A spin-5 Bose gas with collision energies 0, 0, 0, 4, 6, 7: bounds for all particle numbers

N bosons of spin f = 5 share one spatial mode, so each has 11 states. With n_F the number of pairs of total spin F = 0, 2, 4, 6, 8, 10,
H = 4 n₆ + 6 n₈ + 7 n₁₀.
Bound the ground-state energy E_N for every N, and the energy per pair e = lim 2E_N/N².

Bounds are rounded outwards (lower ones down, upper ones up), and the certificate's constant and x_F terms down. Gaps and percentages come from the printed numbers, and pair fractions are rounded to sum to 1.

The energy per pair is linear in the fractions x_F of pairs with each F, and any condensate bounds it from above. In one Zeeman state the x_F are squared Clebsch–Gordan coefficients, and the energies are about 7 for |5⟩, 6.526 for |4⟩, 5.759 for |3⟩, 4.544 for |2⟩, 4.163 for |1⟩ and 4.059 for |0⟩. The lowest has x = (1/11, 50/429, 18/143, 80/561, 490/2717, 15876/46189). Among all superpositions of two Zeeman states, the following have the two lowest interior minima. The state √p |5⟩ + √(1 − p) |−5⟩ has 7 p² + 7 (1 − p)² + (1219/3553) p(1 − p), which is 50961/14212 ≤ 3.586 at p = 1/2. The state √p |5⟩ + √(1 − p) |−4⟩ has at most 7 p² + (124/19) (1 − p)² + 1.5083 p(1 − p), which is at most 3.754 at p = 12/25. A search over all 11 amplitudes finds nothing below the best of these, so e ≤ 3.586, with x ≈ (0.091, 0.262, 0.126, 0.020, 0.001, 0.500).

For k = 1, …, 10, the rank-k multipole's square, N + 2 Σ R_k(F) n_F with the 6j symbol R_k(F) = 11{5 5 F; 5 5 k}, isn't negative. So G_k = Σ R_k(F) x_F ≥ −1/(N − 1), which tends to 0. Minimizing over the x_F under such conditions bounds e from below. Start from e ≥ 0 at x₀ = 1, and each time impose the violated one that gains most. Only the closest runners-up are named, and bounds come from the unrounded minima.
1. G₁ = (−30 x₀ − 27 x₂ − 20 x₄ − 9 x₆ + 6 x₈ + 25 x₁₀)/30 is −1 there. Imposing G₁ ≥ 0 gives e ≥ 3.111, at x₄ = 5/9 and x₁₀ = 4/9. In its place, G₃ (which was −1.0) would give no gain, G₅ (which was −1.0) would give no gain and G₇ (which was −1.0) would give no gain.
2. G₇ = (−6630 x₀ + 3366 x₂ − 2720 x₄ + 2439 x₆ + 1089 x₈ + 25 x₁₀)/6630 is −0.226 there. Imposing G₇ ≥ 0 gives e ≥ 3.361, at x₂ ≈ 0.230, x₄ ≈ 0.290 and x₁₀ ≈ 0.480. In its place, G₄ (which was −0.19) would give 3.292.
3. G₈ = (41990 x₀ − 18734 x₂ + 6460 x₄ + 14611 x₆ + 2001 x₈ + 25 x₁₀)/41990 is −0.058 there. Imposing G₈ ≥ 0 gives e ≥ 3.496, at x₂ ≈ 0.170, x₄ ≈ 0.293, x₆ ≈ 0.088 and x₁₀ ≈ 0.449. In its place, G₆ (which was −0.035) would give 3.482.
4. G₆ = (13260 x₀ − 5066 x₂ + 2040 x₄ − 1271 x₆ + 4614 x₈ + 225 x₁₀)/13260 is −0.021 there. Imposing G₆ ≥ 0 gives e ≥ 3.544, at x₀ ≈ 0.050, x₂ ≈ 0.222, x₄ ≈ 0.200, x₆ ≈ 0.050 and x₁₀ ≈ 0.478. In its place, G₄ (which was −0.025) would give 3.508.
All 10 now hold. As Σ x_F = 1,
4 x₆ + 6 x₈ + 7 x₁₀ ≥ 3.5445 + 4.081 G₁ + 3.536 G₇ + 1.733 G₈ + 2.339 G₆ + 0.162 x₈,
so for every N, 3.5445 N(N − 1) − 11.689 N ≤ 2E_N ≤ (50961/14212) N(N − 1). This certificate is rounded.

Unrounded, the best condensate has, for k ≤ 8, G₁ = 0, G₂ ≈ 0.58, G₃ = 0, G₄ ≈ 0.15, G₅ = 0, G₆ ≈ 0.017, G₇ = 0, G₈ ≈ 0.00060. With its energy rounded up to 3.586, the excess of 0.0415 over 3.5445 comes from the certificate's terms (multiplier times value in the unrounded state), led by 2.339·0.0170 for G₆ (96%) and 1.733·0.000595 for G₈ (2%). The other 2% is rounding and smaller terms.

Any q of the bosons have at least the q-particle ground energy, so that energy per pair also bounds e. It can be taken for the plain H, or after subtracting the best multiples of the G_k.
q | levels | e ≥, plain | e ≥, with G_k | gap | time
2 | 6 | 0.000 | 3.544 | 4.3% | <1 ms
3 | 18 | 1.883 | 3.544 | 4.3% | 0.1 s
4 | 55 | 2.216 | 3.544 | 4.3% | 0.3 s
6 | 338 | 2.791 | 3.545 | 4.2% | 1 s
Gaps are shares of 301/66 − 3.586, the gain over the mean pair energy. So 3.545 ≤ e ≤ 3.586, with the lower bound from the row q = 6, whose own certificate isn't printed. With the energy capped at that upper bound, the linear program proves that the optimal condensate has 0.008 ≤ x₀ and a spin per boson, √(30 G₁), of at most 0.55.

At finite N, the bounds on E_N are:
N | ≥ (same certificate) | ≥ (linear program at this N) | ≤ (diagonalization) | ≤ (condensate)
5 | 6.2 | 19.9 | 27.0 | 35.9
6 | 18.1 | 34.1 | 41.9 | 53.8
8 | 52.4 | 72.6 | 84.3 | 100.5
9 | 75.0 | 96.9 | 112.9 | 129.1
12 | 163.8 | 190.2 | 212.3 | 236.7